Contact forces on a line: energy bounds for AAB, ABB and AABB with masses 2 : 1

Particles on a continuous line, at zero total momentum, have H = Σpᵢ²/2mᵢ − Σgᵢⱼ δ(xᵢ − xⱼ), with ħ = 1, masses m_A = 2 and m_B = 1, and couplings g_AA = 1, g_AB = 1 and g_BB = 0. Like particles are bosons. Bound the bottom E of the spectrum of AAB, ABB and AABB, and test its stability.

Bounds given as decimals are rounded outwards (lower ones down, upper ones up), and decimal values of ε down. Percentages come from the printed numbers.

Pairs. If the kinetic energy is shared out as Σaᵢⱼpᵢⱼ², with pᵢⱼ conjugate to xᵢ − xⱼ, each attractive pair contributes at least −g²/4a. With μ the reduced mass, the naive a = 1/[2μ(N − 1)], for N particles, drops the pairs' overall motion, and Hall and Post's a = (mᵢ + mⱼ)/(2μΣm) does not. Their optimized version also mixes spectators' momenta into each pᵢⱼ (particles are numbered alphabetically). Percentages are gaps to the best upper bound, relative to its size.
For AAB, the attractive pairs AA and AB get a = (1/4, 3/8) and E ≥ −1 + 2 × (−2/3) = −7/3 (51%), or a = (2/5, 9/20) and E ≥ −5/8 + 2 × (−5/9) = −125/72 (12%). With p₁₂ = (p₁ − p₂)/2 and p₁₃ = (p₁ − p₃)/2 + (1/7)p₂, the shares can be a = (0.3818, 0.4631), rounded down, and E ≥ −1.735 (12%).
For ABB, the attractive pairs AB get a = 3/8 and E ≥ 2 × (−2/3) = −4/3 (97%), or a = 9/16 and E ≥ 2 × (−4/9) = −8/9 (31%). With p₁₂ = (p₁ − p₂)/2 + (21/64)p₃, the shares can be a = 0.72817, rounded down, and E ≥ −0.6867 (1.5%).
For AABB, the attractive pairs AA and AB get a = (1/6, 1/4) and E ≥ −3/2 + 4 × (−1) = −11/2 (107%), or a = (1/3, 3/8) and E ≥ −3/4 + 4 × (−2/3) = −41/12 (28%). With p₁₂ = (p₁ − p₂)/2 and p₁₃ = (p₁ − p₃)/2 + (43/222)p₂ + (29/111)p₄, the shares can be a = (0.3381, 0.4313), rounded down, and E ≥ −3.058 (15%).

Orderings. Cut space into the orderings of the particles, and split each contact's g into shares y and y′ for the two orderings that meet there. In one ordering, give the particles numbers u that step up by y from left to right. Completing the squares |∂ᵢΨ + 2mᵢuᵢΨ|², with Σmu shifted to 0, absorbs those shares and leaves the energy ε = −2[Σmu² − (Σmu)²/Σm], so E ≥ min ε. One choice is y = g/2. Another is Barta's, 2mᵢuᵢ = −∂ᵢ ln ψ for ψ = exp(−Σκᵢⱼ|xᵢ − xⱼ|) with κ = μg, and then ε is ψ's local energy. Mirror images are counted together.
For AAB, κ = 1 (AA) and 2/3 (AB).
ordering | ε for y = g/2 | 2mu from ψ | its ε
AAB | −7/5 | −5/3, 1/3, 4/3 | −29/18
ABA | −2 | −5/3, 0, 5/3 | −25/18
Halving is limited by ABA, where u = (0, 1/2, 1) and E ≥ −2[9/4 − (5/2)²/5] = −2 (29%). Barta's choice is limited by AAB, and gives E ≥ −29/18 (4.0%).
For ABB, κ = 2/3 (AB) and 0 (BB).
ordering | ε for y = g/2 | 2mu from ψ | its ε
ABB | −1/2 | −4/3, 2/3, 2/3 | −8/9
BAB | −1 | −2/3, 0, 2/3 | −4/9
Halving is limited by BAB, where u = (0, 1/2, 1) and E ≥ −2[3/2 − 2²/4] = −1 (48%). Barta's choice is limited by ABB, and gives E ≥ −8/9 (31%).
For AABB, κ = 1 (AA), 2/3 (AB) and 0 (BB).
ordering | ε for y = g/2 | 2mu from ψ | its ε
AABB | −2 | −7/3, −1/3, 4/3, 4/3 | −19/6
ABAB | −11/3 | −7/3, 0, 1, 4/3 | −5/2
ABBA | −2 | −7/3, 0, 0, 7/3 | −49/18
BAAB | −11/4 | −4/3, −1, 1, 4/3 | −41/18
Halving is limited by ABAB, where u = (0, 1/2, 1, 3/2) and E ≥ −2[9/2 − 4²/6] = −11/3 (38%). Barta's choice is limited by AABB, and gives E ≥ −19/6 (19%).

Best shares. Maximizing min ε, with y + y′ ≥ g at each contact, is a convex problem, whose solution is rounded here. The last column compares its multipliers with the orderings' probabilities in the best one-term trial state, each rounded so that they add up to 1. For AAB:
ordering | y | ε | probability
AAB | 0.5, 0.56 | −1.550 | 0.731 / 0.723
ABA | 0.44, 0.44 | −1.549 | 0.269 / 0.277
So E ≥ −1.550, and with six decimals in y, E ≥ −1.54951 (0.061%, 0.05 s).
For ABB:
ordering | y | ε | probability
ABB | 0.586, 0 | −0.6868 | 0.586 / 0.526
BAB | 0.414, 0.414 | −0.6856 | 0.414 / 0.474
So E ≥ −0.6868, and with six decimals in y, E ≥ −0.6863 (1.4%, 0.01 s).
For AABB:
ordering | y | ε | probability
AABB | 0.5, 0.651, 0 | −2.665 | 0.331 / 0.303
ABAB | 0.514, 0.349, 0.423 | −2.671 | 0.319 / 0.328
ABBA | 0.577, 0, 0.577 | −2.664 | 0.096 / 0.100
BAAB | 0.486, 0.5, 0.486 | −2.667 | 0.254 / 0.269
So E ≥ −2.671, and with six decimals in y, E ≥ −2.6671 (0.27%, 0.02 s).

Upper bounds. The state exp(−Σ c × gap between neighbours) is continuous if each rate c depends only on the two groups that the gap separates, and an ordering then has weight Π1/c, as does its mirror image.
For AAB, ψ has c = 5/3 (A|AB) and 4/3 (B|AA), and the weighted mean of its ε gives E ≤ −65/42. Rates (1.7, 1.3) give −1.54808, and a sum of six such terms gives −1.54856 (0.06 s).
For ABB, ψ has c = 4/3 (A|BB) and 2/3 (B|AB), and the weighted mean of its ε gives E ≤ −2/3. Rates (1.3, 0.72) give −0.6738, and a sum of six such terms gives −0.6766 (0.2 s).
For AABB, ψ has c = 7/3 (A|ABB), 4/3 (B|AAB), 8/3 (AA|BB) and 7/3 (AB|AB), and the weighted mean of its ε gives E ≤ −2.649. Rates (2.3, 1.4, 2.6, 2.4) give −2.6559, and a sum of six such terms gives −2.6600 (1.4 s).

Result. The same method bounds the fragments, whose energies are the break-up thresholds. For AAB, −1.54951 ≤ E ≤ −1.54856. The thresholds obey E(AA) ≥ −1/2 and E(AB) ≥ −1/3, so AAB is stable by at least 1.0. For ABB, −0.6863 ≤ E ≤ −0.6766. The thresholds obey E(AB) ≥ −1/3 and E(BB) ≥ 0, so ABB is stable by at least 0.34. For AABB, −2.6671 ≤ E ≤ −2.6600. The thresholds obey E(AAB) ≥ −1.5496, E(ABB) ≥ −0.6863, E(AB) + E(AB) ≥ −0.6667 and E(BB) + E(AA) ≥ −0.5000, so AABB is stable by at least 1.1.